Which of P, Q, G, T1 and T2 are needed: 10 electrons in 8 orbitals of the molecule NNCN=O with its C–N4 bond stretched to 1.95 Å

The molecule CH₅N₃O (SMILES NNCN=O, with its heavy atoms numbered from the left), with its C–N4 bond stretched from 1.45 to 1.95 Å. Bond lengths in Å: N4–O 1.21; C–H9 1.10. We keep 10 electrons in 8 atom-centred combinations of RHF/6-31G orbitals, and freeze the other 30. They are 1 = sp(O), 2 = sp(N4), 3 = sp(C→H9), 4 = s(H9), 5 = p(N4), 6 = p(O), 7 = sp(C→N4), 8 = sp(N4→C).

H = Σ h_pq E_pq + ½ Σ (pq|rs)(E_pq E_rs − δ_qr E_ps), where E_pq = a_p†a_q + b_p†b_q, and a and b annihilate up and down electrons. Our bounds are for this finite model, defined by these rounded integrals, with h_pq = h_qp, (pq|rs) = (qp|rs) = (rs|pq) and all others zero. Repulsion integrals under 5 were replaced by their mean field. All energies are in millihartree.
h11 = −4383, h22 = −4366, h33 = −3082, h44 = −2475, h55 = −4267, h66 = −4070, h77 = −3229, h88 = −4356, h12 = 51, h13 = 3, h14 = −3, h17 = −31, h18 = 22, h24 = −11, h25 = 8, h26 = −1, h27 = −81, h28 = −205, h34 = −427, h35 = 31, h36 = −2, h37 = −196, h45 = −5, h46 = −1, h47 = −32, h48 = −17, h56 = −70, h57 = −1, h58 = 13, h67 = −2, h68 = −1, h78 = −182
(11|11) = 877, (11|22) = 293, (11|33) = 174, (11|44) = 149, (11|55) = 330, (11|66) = 758, (11|77) = 212, (11|88) = 328, (22|22) = 796, (22|33) = 244, (22|44) = 195, (22|55) = 672, (22|66) = 326, (22|77) = 291, (22|88) = 633, (33|33) = 803, (33|44) = 494, (33|55) = 253, (33|66) = 185, (33|77) = 597, (33|88) = 296, (44|44) = 823, (44|55) = 201, (44|66) = 157, (44|77) = 357, (44|88) = 222, (55|55) = 743, (55|66) = 376, (55|77) = 305, (55|88) = 669, (66|66) = 809, (66|77) = 225, (66|88) = 364, (77|77) = 634, (77|88) = 367, (88|88) = 788
(16|16) = 131, (18|18) = 5, (25|25) = 106, (28|28) = 75, (34|34) = 14, (37|37) = 62, (47|47) = 6, (56|56) = 5, (58|58) = 52, (78|78) = 10
(11|28) = −12, (11|37) = 9, (11|56) = −22, (11|78) = −10, (22|12) = −6, (22|18) = 5, (22|27) = 13, (22|28) = −20, (22|37) = 19, (22|38) = −6, (22|47) = 8, (22|56) = −18, (22|78) = −8, (33|17) = −5, (33|27) = −18, (33|28) = 31, (33|34) = 5, (33|35) = 7, (33|37) = 13, (33|58) = −5, (33|78) = −8, (44|24) = −7, (44|25) = −10, (44|27) = −8, (44|28) = 18, (44|34) = 26, (44|37) = 5, (44|47) = −24, (44|48) = −6, (44|58) = −8, (55|12) = −11, (55|27) = 10, (55|28) = 18, (55|37) = 20, (55|38) = −7, (55|47) = 9, (55|56) = −15, (66|12) = −6, (66|17) = 5, (66|27) = 5, (66|28) = −13, (66|37) = 10, (66|56) = −17, (66|78) = −8, (77|17) = −5, (77|27) = −15, (77|28) = 41, (77|34) = −13, (77|37) = 25, (77|47) = 13, (77|78) = 8, (88|12) = −7, (88|18) = −9, (88|27) = 7, (88|28) = 58, (88|37) = 26, (88|38) = −7, (88|47) = 10, (88|56) = −15, (88|78) = 5
(12|28) = 5, (15|16) = −9, (15|25) = −7, (16|25) = 11, (16|58) = 5, (25|26) = −6, (25|37) = −5, (25|57) = 5, (25|58) = 32, (27|28) = −5, (28|37) = 5, (28|78) = 8, (37|58) = −6, (37|78) = 6

We want the energy E of the lowest singlet to within 0.7. In which order should the standard conditions be added, and which make others redundant? The variational 2-RDM (two-electron reduced density matrix) lower bound, or bootstrap, is a semidefinite program. Its unknowns are the one- and two-body moments (expectation values), and it minimizes ⟨H⟩ under conditions that the true state meets. The moments that it finds, the minimizer, need not be those of any state. They can be taken real, and averaged over spin rotations. They obey the sum rules ⟨N⟩ = 10, ⟨E_pq N⟩ = 10⟨E_pq⟩ and ⟨S²⟩ = 0, with ⟨b_p†a_q S₊⟩ = 0 since S₊ = Σ a_p†b_p annihilates a singlet. The usual conditions are ⟨O†O⟩ ≥ 0 for every O that removes two electrons (the P condition), adds two (Q) or moves one (G), and each splits into a singlet and a triplet block by the spin of O. We start with P alone. We leave aside doublet T2, which is by far the largest block. At each step we try several further conditions, and keep the cheapest that meets the target, or else the cheapest that gains at least three quarters as much as the best.

For orbital 1, say, α1 = a1†a1, β1 = b1†b1, α1′ = 1 − α1, n1 = E11, m1 = 2 − n1, q1 = n1 − 1, S1 is its spin, and z1 and s1 project on zero and single occupation. A configuration lists the number of electrons in each orbital. The upper bound comes from a trial state, here the lowest singlet eigenvector, at −24039.264. Its main configurations, with their weights rounded down, are 22111111 26.5%, 22201111 12.2%, 22111102 10.1%, 22110211 7.3%, 22021111 6.7%, 22201102 5.6%. Numbers are computed in floating point unless they are called proved. Proved bounds are rounded outwards. Unproved energies and gains can be off by 1 in their last digit, as we round them so that they add up. Working uses the printed numbers, an expectation value given without working uses the unrounded moments, and a 0 may be a small number rounded.

Step 1. P alone gives −31988.552, which leaves a gap of 7949.288. We show a few of the moments, rounded, in units of 10⁻³. We mostly pick ones that differ a lot from the trial state's, or that a test below depends on.
moment | meaning | trial state | minimizer
m1 | holes in sp(O) | 5 | −2972
z1 | sp(O) empty | 1 | −3972
m1m2 | holes in sp(O) times holes in sp(N4) | 0 | 12633
m1q8 | holes in sp(O) times excess electrons in sp(N4→C) | 2 | −7503
S1·S2 | spin correlation of sp(O) and sp(N4) | 0 | −1993
E72 | an electron from sp(N4) to sp(C→N4) | −12 | 1231
E82 | an electron from sp(N4) to sp(N4→C) | 26 | 1994
Against the trial state, the minimizer changes the terms of H that move no electrons by −7250.05. Among the others, it saves most on moving an electron from sp(N4) to sp(N4→C) (−1242.03).

To find the numbered tests, we scan thousands of simple inequalities at the minimizer, and pick a few that it breaks, favouring short ones with a large estimated gain.

(1) X = q6 − m1 − 1, the electrons in sp(O) and p(O) less 4, takes integer values, so X² ≥ X.
⟨X⟩ = ⟨q6 − m1 − 1⟩ = −976 − (−2972) − 1000 = 996
⟨X²⟩ = ⟨2 + 3 m1 − 2 q6 + 2 z1 − s6 − 2 m1q6⟩ = 2000 + 3(−2972) − 2(−976) + 2(−3972) − 22 − 2(3019) = −18968
⟨½X(X − 1)⟩ = ½(−18968) − ½(996) = −9982, which is impossible. The trial state gives 926.

(2) This tests a diagonal element of Q on sp(O), with u = a1†b1†.
⟨u†u⟩ = ⟨α1′β1′⟩ = −3972, which is impossible. The trial state gives 0.7.

Erdahl's T1 condition is ⟨O†O + OO†⟩ ≥ 0 for any sum O of products of three annihilators. The three-body terms cancel. T2 is like T1, but for products of a creator followed by two annihilators. Doublet or quartet limits O to that spin.
A condition's cost is its number of Lagrange multipliers: one for an equation or inequality, and r(r + 1)/2 for each spin block with r rows, which makes 6304 for P, Q and G. Its least eigenvalue is that of its matrix at the current minimizer, in the moments' units, with a row for each distinct product of operators. Its gain is the rise in the bound when we add it and solve again.
condition | cost | least eigenvalue | gain
singlet Q | 666 | −3976 | 5730.206
triplet Q | 406 | −1499 | 4739.175
singlet G | 2080 | −19902 | 7885.345
triplet G | 2080 | −9951 | 5327.181
doublet T1 | 14196 | −3987 | 6242.851
quartet T1 | 1596 | −1500 | 4087.445
quartet T2 | 25200 | −9951 | 7308.089
We keep singlet G, and the gap falls to 63.943.

Step 2.
moment | meaning | trial state | minimizer
m2 | holes in sp(N4) | 9 | 82
q5 | excess electrons in p(N4) | −144 | −66
S5·S6 | spin correlation of p(N4) and p(O) | −525 | −588
E61² | a pair from sp(O) to p(O) | −14 | −158
E82² | a pair from sp(N4) to sp(N4→C) | −13 | −176

(3) This tests the amplitude for moving a pair from sp(N4) to p(N4) with the Q operators u = a2†b2†, v = a5†b5† and w = a8†b8†.
⟨u†u⟩ = ⟨α2′β2′⟩ = −18, which is already impossible
⟨v†v⟩ = ⟨α5′β5′⟩ = ⟨1 − α5 − β5 + α5β5⟩ = 1000 − 467 − 467 + 100 = 166
⟨w†w⟩ = ⟨α8′β8′⟩ = ⟨1 − α8 − β8 + α8β8⟩ = 1000 − 580 − 580 + 220 = 60
⟨u†v⟩ = ⟨a5†b5†b2a2⟩ = −99
⟨u†w⟩ = ⟨a8†b8†b2a2⟩ = −88
⟨v†w⟩ = ⟨a8†b8†b5a5⟩ = −4
For O = 2u + v + w, ⟨O†O⟩ = 4(−18) + 166 + 60 + 4(−99) + 4(−88) + 2(−4) = −602, which is impossible. The trial state gives 193.

(4) An odd number of electrons in sp(O), p(N4) and p(O) leaves a net spin. With Y = m1 − q5 − q6 + 1 and T = S1 + S5 + S6, Y + 2Tz is odd, so its square is at least 1, and averaging over rotations gives 3Y² + 4T² ≥ 3.
⟨Y²⟩ = ⟨3 + 3 m1 − 2 q5 − 2 q6 + 2 z1 − s5 − s6 − 2 m1q5 − 2 m1q6 + 2 q5q6⟩ = 3000 + 3(14) − 2(−66) − 2(181) + 2(−2) − 735 − 749 − 2(9) − 2(7) + 2(−220) = 852
⟨T²⟩ = ⟨¾ s1 + ¾ s5 + ¾ s6 + 2 S1·S5 + 2 S1·S6 + 2 S5·S6⟩ = ¾(17) + ¾(735) + ¾(749) + 2(−8) + 2(−11) + 2(−588) ≈ −88
⟨3Y² + 4T² − 3⟩ = 3(852) + 4(−88) − 3000 = −796, which is impossible. The trial state gives 67.

condition | cost | least eigenvalue | gain
singlet Q | 666 | −131 | 41.037
triplet Q | 406 | −31 | 12.108
triplet G | 2080 | −70 | 27.294
doublet T1 | 14196 | −128 | 47.935
quartet T1 | 1596 | −25 | 9.267
quartet T2 | 25200 | −121 | 57.372
We keep doublet T1, and the gap falls to 16.008.

Step 3.
moment | meaning | trial state | minimizer
q6 | excess electrons in p(O) | 152 | 172
S3·S8 | spin correlation of sp(C→H9) and sp(N4→C) | −13 | −31
S4·S7 | spin correlation of s(H9) and sp(C→N4) | −14 | −34
E82 | an electron from sp(N4) to sp(N4→C) | 26 | 45
E61² | a pair from sp(O) to p(O) | −14 | −59

T2′ extends T2 by letting each of its two squares add its own single annihilators, on any of the same orbitals, to O.
(5) This tests the amplitude for moving a pair from sp(O) to p(O) with the T2′ operators u = β1′a1 and v = b1†a6b6, writing (u,v) for ⟨u†v + vu†⟩.
(u,u) = ⟨α1β1′ + α1′β1′⟩ = ⟨β1′⟩ = 4
(v,v) = ⟨β1′α6β6 + β1α6′β6′⟩ = ⟨1 − β1′ − α6 − β6 + β1′α6 + β1′β6 + α6β6⟩ = 1000 − 4 − 586 − 586 + 8 + 6 + 243 = 81
(u,v) = ⟨a6†b6†b1a1⟩ = −29
For O = 3u + v, (O,O) = 9(4) + 81 + 6(−29) = −57, which is impossible. The trial state gives 52.

(6) This tests the amplitude for moving a pair from sp(O) to p(O) with the Q operators u = a1†b1†, v = a6†b6† and w = a5†b5†.
⟨u†u⟩ = ⟨α1′β1′⟩ = 5
⟨v†v⟩ = ⟨α6′β6′⟩ = ⟨1 − α6 − β6 + α6β6⟩ = 1000 − 586 − 586 + 243 = 71
⟨w†w⟩ = ⟨α5′β5′⟩ = ⟨1 − α5 − β5 + α5β5⟩ = 1000 − 434 − 434 + 90 = 222
⟨u†v⟩ = ⟨a6†b6†b1a1⟩ = −29
⟨u†w⟩ = ⟨a5†b5†b1a1⟩ = −25
⟨v†w⟩ = ⟨a6†b6†b5a5⟩ = 116
For O = 4u + 3v − w, ⟨O†O⟩ = 16(5) + 9(71) + 222 + 24(−29) − 8(−25) − 6(116) = −251, which is impossible. The trial state gives 64.

condition | cost | least eigenvalue | gain
singlet Q | 666 | −14 | 9.876
triplet Q | 406 | −3.6 | 1.997
triplet G | 2080 | −14 | 4.838
quartet T1 | 1596 | −5.0 | 1.923
quartet T2 | 25200 | −18 | 11.699
We keep singlet Q, and the gap falls to 6.132.

Step 4. The unit is now 10⁻⁴.
moment | meaning | trial state | minimizer
s5 | p(N4) singly occupied | 7048 | 7000
m1q6 | holes in sp(O) times excess electrons in p(O) | 24 | 74
S3·S8 | spin correlation of sp(C→H9) and sp(N4→C) | −135 | −326
S4·S7 | spin correlation of s(H9) and sp(C→N4) | −137 | −345
E52² | a pair from sp(N4) to p(N4) | −458 | −569
Against the trial state, the minimizer changes the terms of H that move no electrons by −7.10. Among the others, it saves most on moving a pair from sp(N4) to p(N4) (−1.19), then a pair from sp(O) to p(O) (−0.93), then an electron from sp(N4) to sp(N4→C) (−0.80).

(7) This tests the amplitude for moving an electron from sp(O) to sp(C→N4) with the Q operators u = b1†b6† and v = b6†b7†.
⟨u†u⟩ = ⟨β1′β6′⟩ = ⟨β1′ − β1′β6⟩ = 31 − 36 = −5, which is already impossible
⟨v†v⟩ = ⟨β6′β7′⟩ = ⟨1 − β6 − β7 + β6β7⟩ = 10000 − 5792 − 4077 + 2425 = 2556
⟨u†v⟩ = ⟨b7†b1 − b7†b1β6⟩ = 307 − 183 = 124
For O = 19u − v, ⟨O†O⟩ = 361(−5) + 2556 − 38(124) = −3961, which is impossible. The trial state gives 55.

(8) This tests the amplitude for moving an electron from sp(C→H9) to p(O) with the T2 operators u = b5†a5a6, v = b8†a6a8 and w = b5†a3a5.
(u,u) = ⟨α5β5′α6 + α5′β5α6′⟩ = ⟨β5 − α5β5 + α5α6 − β5α6⟩ = 4293 − 793 + 90 − 3572 = 18
(v,v) = ⟨α6α8β8′ + α6′α8′β8⟩ = ⟨β8 + α6α8 − α6β8 − α8β8⟩ = 5949 + 3378 − 3686 − 2737 = 2904
(w,w) = ⟨α3α5β5′ + α3′α5′β5⟩ = ⟨β5 + α3α5 − α3β5 − α5β5⟩ = 4293 + 2400 − 2413 − 793 = 3487
(u,v) = ⟨a5†b8†b5a8⟩ = −292
(u,w) = ⟨−a6†a3α5 + a6†a3β5⟩ = −153 + 20 = −133
(v,w) = 0
For O = 19u + 2v + w, (O,O) = 361(18) + 4(2904) + 3487 + 76(−292) + 38(−133) + 4(0) = −5645, which is impossible. The trial state gives 4756.

condition | cost | least eigenvalue | gain
triplet Q | 406 | −21 | 1.198
triplet G | 2080 | −105 | 1.975
quartet T1 | 1596 | −19 | 1.010
quartet T2 | 25200 | −106 | 4.212
We keep quartet T2, and the gap falls to 1.920.

Step 5. The unit is now 10⁻⁵.
moment | meaning | trial state | minimizer
m1q6 | holes in sp(O) times excess electrons in p(O) | 245 | 402
S1·S6 | spin correlation of sp(O) and p(O) | 19 | −6
S3·S6 | spin correlation of sp(C→H9) and p(O) | 158 | −6
S4·S5 | spin correlation of s(H9) and p(N4) | 177 | 38
E82 | an electron from sp(N4) to sp(N4→C) | 2639 | 2738

(9) This tests the amplitude for moving an electron from sp(O) to sp(N4→C) with the Q operators u = b1†b6† and v = b6†b8†.
⟨u†u⟩ = ⟨β1′β6′⟩ = ⟨β1′ − β1′β6⟩ = 260 − 233 = 27
⟨v†v⟩ = ⟨β6′β8′⟩ = ⟨1 − β6 − β8 + β6β8⟩ = 100000 − 57702 − 59530 + 34131 = 16899
⟨u†v⟩ = ⟨b8†b1 − b8†b1β6⟩ = −2342 − (−1399) = −943
For O = 18u + v, ⟨O†O⟩ = 324(27) + 16899 + 36(−943) = −8301, which is impossible. The trial state gives 2083.

condition | cost | least eigenvalue | gain
triplet Q | 406 | −32 | 0.240
triplet G | 2080 | −33 | 0.041
quartet T1 | 1596 | −39 | 0.102
The last addition has cut the gain of triplet G from 1.975 to 0.041. We keep triplet Q, and the gap falls to 1.680.

We stop here, at our limit of five steps.

The bound falls short of the target.

We are left with singlet P, triplet P, singlet G, doublet T1, singlet Q, quartet T2 and triplet Q, which cost 43620 and leave 1.680. For comparison, P, Q and G leave 7.518, and all nine blocks leave 1.603. Adding all of T2′ to those, at a cost of 164856, would leave 0.229.

For the conditions that we kept, the Lagrange multipliers write H as a constant plus terms with nonnegative expectation values (a sum-of-squares certificate, too long to print). Rounding them and the trial state, checking in exact arithmetic and rounding the result outwards proves −24040.945 ≤ E ≤ −24039.264.
Evaluating the certificate in the trial state shows where the remaining gap is, rounded so as to add up: 0.019 in singlet P, 0.690 in singlet G, 0.169 in doublet T1, 0.136 in singlet Q, 0.656 in quartet T2 and 0.010 in triplet Q. The other condition has under 0.001.